First hole band in a continuum model of twisted bilayer MoTe₂ at 3°

Take a moiré period of 6.7 nm and a mass of 0.6 mₑ, rounded so that a wave p = (h, j), in reciprocal vectors 60° apart, costs 74|p|² = 74(h² + hj + j²) meV. Summing over g = (1, 0), (−1, 1), (0, −1), and with illustrative couplings, one valley's holes see −42 Σ cos(g·r + 90°) in layer 1 and −42 Σ cos(g·r − 90°) in layer 2. Tunnelling out of layer 2 multiplies by −24 Σ exp(iq·r), over q = (−1/3, −1/3), (2/3, −1/3), (−1/3, 2/3). Bloch vector k has p = k + G + K in layer 1 and k + G − K in layer 2, with K = (1/3, 1/3). G is any reciprocal vector. With bands E₁(k) ≤ E₂(k) ≤ …, bound the first one's width W and the gap Δ = min E₂ − max E₁, and test whether the band is topological.

Bounds not marked as approximate are rounded outwards (lower ones down, upper ones up), scaled squared distances up and margins down. Percentages and bounds on W and Δ come from the printed numbers.

The potential is at least −109.2 and the tunnelling at most 72 in norm, so H ≥ 74|p|² − 181.2. Using that on the waves beyond a cutoff, in the Schur complement, gives a lower matrix to set against Ritz's. At Γ and ±K, combine each wave with its turns by 120°, which takes (1, 0) to (−1, 1), and by 240°, weighted by 1, ωᵐ and ω²ᵐ, with ω = exp(2πi/3). H conserves this rotation index m, and the waves with |p|² ≤ 1/3 give these small matrices:

k | m | layer: diagonal entry | size of coupling | lowest level ≤ | with more waves
Γ | 0 | 1: 74/3 − 42 cos 90° = 74/3; 2: 74/3 − 42 cos 90° = 74/3 | 48 | −23.33 | [−30.58, −30.57]
Γ | 1 | 1: 74/3 − 42 cos 210° ≈ 61.04; 2: 74/3 − 42 cos 210° ≈ 61.04 | 24 | 37.04 | [−2.34, −2.33]
Γ | 2 | 1: 74/3 − 42 cos 330° ≈ −11.706; 2: 74/3 − 42 cos 330° ≈ −11.706 | 24 | −35.70 | [−41.61, −41.60]
K | 0 | 1: 74/3 − 42 cos 90° = 74/3; 2: 0 | 24√3 | −31.02 | [−47.51, −47.50]
K | 1 | 1: 74/3 − 42 cos 330° ≈ −11.706 | – | −11.70 | [−34.53, −34.52]
K | 2 | 1: 74/3 − 42 cos 210° ≈ 61.04 | – | 61.04 | [5.98, 5.99]

Inversion with the layers swapped gives −K the levels of K, with the same m. In the whole zone |k| ≤ 1/√3, and one lower matrix serves for all levels below −28 if the omitted waves lie higher:

waves | omitted waves at least | upper − lower for E₁ and E₂ at the corners
24 | 74(√(13/3) − 1/√3)² − 181.2 ≈ −14 | up to about 97
42 | 74(√(19/3) − 1/√3)² − 181.2 ≈ 97 | up to about 0.41
72 | 74(√(31/3) − 1/√3)² − 181.2 ≈ 333 | up to about 0.0031

The symmetry k → −k, the rotations and a mirror with complex conjugation leave 1/12 of the zone, a triangle with corners Γ = (0, 0), M = (1/2, 0) and K = (1/3, 1/3). Cut it into cells, and let μ ≤ E₁ be the lower matrix's least eigenvalue. For any point c, μ − 74|k − c|² is concave in k, so its least value at the corners bounds the whole cell. With rounded entries, four triangles give E₁ ≥ −48.82:

corners | μ there | c | 74 × squared distance to c | least difference
Γ, (1/4, 0), (1/6, 1/6) | −41.61, −45.01, −45.60 | (0.16, 0.12) | 4.39, 0.87, 0.19 | −46.00
(1/6, 1/6), (1/3, 1/12), K | −45.60, −46.59, −47.51 | (0.3, 0.25) | 2.66, 1.73, 0.81 | −48.32
(1/4, 0), M, (1/6, 1/6) | −45.01, −47.02, −45.60 | (0.37, 0.06) | 1.87, 0.94, 2.30 | −47.96
(1/3, 1/12), M, K | −46.59, −47.02, −47.51 | (0.41, 0.18) | 1.68, 1.80, 1.31 | −48.82

From above, freeze each cell's lowest state at its centre. Its energy is convex in k, so the corners prove E₁ ≤ −39.58:

corners | frozen state's energy there
Γ, (1/4, 0), (1/12, 1/12) | −39.58, −43.72, −42.91
(1/12, 1/12), (1/4, 0), (1/6, 1/6) | −42.72, −44.27, −45.07
(1/6, 1/6), M, K | −44.20, −44.94, −45.83
(1/4, 0), M, (1/6, 1/6) | −44.48, −45.58, −44.25

E₂ is bounded from below like E₁, after adding to the lower matrix a large multiple of the projector on the centre's lowest state, which has rank one. Conversely, E₁ ≤ −47.5068 at K, E₁ ≥ −41.6043 at Γ and E₂ ≤ −34.5253 at K, so Δ ≤ 7.0790 and W ≥ 5.9025. The slack is the distance to that, as a share of it. Now bisect the worst cell repeatedly, each half keeping its parent's bound if that is better. Here the corner values and distances aren't rounded.

triangles, at most | min E₁ ≥ | max E₁ ≤ | min E₂ ≥ | W ≤ | slack | time
4 | −48.82 | −39.58 | −36.93 | 9.24 | 57% | 0.2 s
16 | −47.550 | −41.603 | −34.649 | 5.947 | 0.75% | 0.8 s
64 | −47.5079 | −41.6032 | −34.5265 | 5.9047 | 0.037% | 2.7 s

So 5.9025 ≤ W ≤ 5.9047 and 7.0767 ≤ Δ ≤ 7.0790 meV. The band is isolated, with Δ/W ≥ 1.1, and has m = 2, 0 and 0 at Γ, K and −K. Up to sign, their sum is the Chern number modulo 3, so it isn't zero.

As the phase varies from its 90°, these are the lowest state's m and the least margin by which it lies below the next:

phase | Γ | K | −K
10° | 0, by 80 | 0, by 85 | 0, by 85
40° | 0, by 62 | 0, by 71 | 0, by 71
70° | 0, by 20 | 0, by 34 | 0, by 34
100° | 2, by 14 | 0, by 8.3 | 0, by 8.3
130° | 2, by 14 | 0, by 5.0 | 0, by 5.0
160° | 2, by 20 | 0, by 9.1 | 0, by 9.1

So bands 1 and 2 touch at Γ between 70 and 100°.